Exact dimer ground states of a spin-½ chain with two dimers per cell

Each cell n ∈ ℤ has spins aₙ, bₙ, cₙ and dₙ of length ½ (ħ = 1), in that order. With Tₙ = aₙ + bₙ and Uₙ = cₙ + dₙ,

H = D + λV, D = Σₙ [0.5 Tₙ² + 0.5 Uₙ²], V = Σₙ [cₙ·Tₙ₊₁ − cₙ·Tₙ + 2 aₙ₊₁·Uₙ].

Singlets on these dimers have energy 0. Bracket the range −λ₋ ≤ λ ≤ λ₊ in which no state is lower.

Bounds are rounded outwards (lower ones down, upper ones up), but values after ≈ are rounded to the nearest. Percentages come from the printed bounds.

If C is a spin, or a sum of spins, outside a dimer of total spin T, and has length at most ℓ, then −r T²/2 ≤ C·T ≤ ℓ T²/2, with r = 1 for ℓ = ½ and ℓ + 1 otherwise, the triplet being the worst case. H ≥ 0 as long as each dimer's term in D pays for its terms in λV.

For λ > 0, the terms of V, grouped by dimer, obey cₙ₋₁·Tₙ − cₙ·Tₙ ≥ −(1 + 1/2) Tₙ²/2 and 2 aₙ₊₁·Uₙ ≥ −2 Uₙ²/2, so λ₊ ≥ 1/2. H is also the sum of the translates of

0.5 T₂² + 0.5 U₁² + λ[c₁·T₂ − c₂·T₂ + 2 a₂·U₁],

which on c₁…c₂ first turns negative at |λ| = 0.5795 for total spin ½ and 0.5884 for 3/2 (and no sooner for any other), so λ₊ ≥ 0.579.

Any state with ⟨λV⟩ < 0 wins once |λ| > ⟨D⟩/|⟨V⟩|. Trial states that gained little or nothing are left out. As a product state that repeats every two cells, couple c₁ + d₁ (spin 1) with a₂ to total spin ½, pointing down, so that, for example, ⟨c₁·a₂⟩ = −1/2, ⟨cᶻ₁⟩ = −1/3 and ⟨aᶻ₂⟩ = 1/6; likewise c₂ + d₂ with a₃, pointing up; point b₂ up and b₁ down. Per cell this has ⟨D⟩ = 11/6 and ⟨V⟩ = −26/9, so λ₊ ≤ 33/52 ≈ 0.6346. The best state of a finite run, with singlets elsewhere, gives λ₊ ≤ 0.6190 on c₁…d₂ (total spin 1), 0.6018 on c₁…b₃ (0), 0.5962 on c₁…d₃ (0) and 0.5926 on c₁…b₄ (0). Matrix-product states of bond dimension χ give λ₊ ≤ 1.1760/1.9904 ≤ 0.5909 (χ = 16). Sharing each term among its copies in a cluster, equally or optimally, gives these lower bounds on λ₊:

best cluster tried of each length | equal shares | optimized | short of 0.5909 by | time
c₁…c₂ | 0.579 | 0.579 | 2.0% | 0.02 s
b₁…c₂ | 0.579 | 0.579 | 2.0% | 0.02 s
a₁…c₂ | 0.469 | 0.580 | 1.8% | 0.03 s
c₁…b₃ | 0.548 | 0.5813 | 1.6% | 0.05 s
c₁…c₃ | 0.579 | 0.5842 | 1.1% | 0.07 s
b₁…c₃ | 0.579 | 0.5842 | 1.1% | 0.1 s
a₁…c₃ | 0.5099 | 0.5853 | 0.95% | 0.7 s
c₁…b₄ | 0.562 | 0.5858 | 0.86% | 4 s

So 0.5858 ≤ λ₊ ≤ 0.5909. The lower bound comes from the row c₁…b₄, and the upper from the state with χ = 16, by separate certificates that are not printed.

For λ < 0, the terms of −V, grouped by dimer, obey cₙ·Tₙ − cₙ₋₁·Tₙ ≥ −(1 + 1/2) Tₙ²/2 and −2 aₙ₊₁·Uₙ ≥ −Uₙ²/2, so λ₋ ≥ 2/3. H is also the sum of the translates of

0.35 T₁² + 0.15 T₂² + 0.5 U₁² + λ[c₁·T₂ − c₁·T₁ + 2 a₂·U₁],

which on a₁…b₂ first turns negative at |λ| = 0.8131 for total spin 0, 0.8189 for 1, 0.8667 for 2 and 2.0000 for 3, so λ₋ ≥ 0.813.

As a product state that repeats every two cells, couple c₁ + a₂ (spin 1) with b₁ to total spin ½, pointing down, so that, for example, ⟨b₁·c₁⟩ = −1/2, ⟨cᶻ₁⟩ = −1/3 and ⟨bᶻ₁⟩ = 1/6; likewise c₂ + a₃ with b₂, pointing up; point d₂ up and d₁ down. Per cell this has ⟨D⟩ = 31/18 and ⟨V⟩ = 7/4, so λ₋ ≤ 62/63 ≈ 0.9841. Finite runs give λ₋ ≤ 0.9394 on c₁…b₃ (total spin 1), 0.9207 on c₁…d₃ (1) and 0.8871 on c₁…b₄ (0). Matrix-product states give λ₋ ≤ 1.8778/2.1390 ≤ 0.8779 (χ = 4), 1.4928/1.7325 ≤ 0.8617 (χ = 8) and 1.3930/1.6226 ≤ 0.8585 (χ = 16). The shares printed above for a₁…b₂ are rounded, so its optimized bound below is higher. Clusters give these lower bounds on λ₋:

best cluster tried of each length | equal shares | optimized | short of 0.8585 by | time
c₁…c₂ | 0.788 | 0.788 | 8.2% | 0.03 s
a₁…b₂ | 0.762 | 0.816 | 5.0% | 0.03 s
c₁…a₃ | 0.817 | 0.822 | 4.3% | 0.04 s
c₁…b₃ | 0.645 | 0.823 | 4.1% | 0.05 s
c₁…c₃ | 0.788 | 0.835 | 2.7% | 0.1 s
a₁…b₃ | 0.764 | 0.839 | 2.3% | 0.3 s
a₁…c₃ | 0.724 | 0.842 | 1.9% | 1 s
c₁…b₄ | 0.726 | 0.846 | 1.5% | 5 s

So 0.846 ≤ λ₋ ≤ 0.8585. The lower bound comes from the row c₁…b₄, and the upper from the state with χ = 16, by separate certificates that are not printed.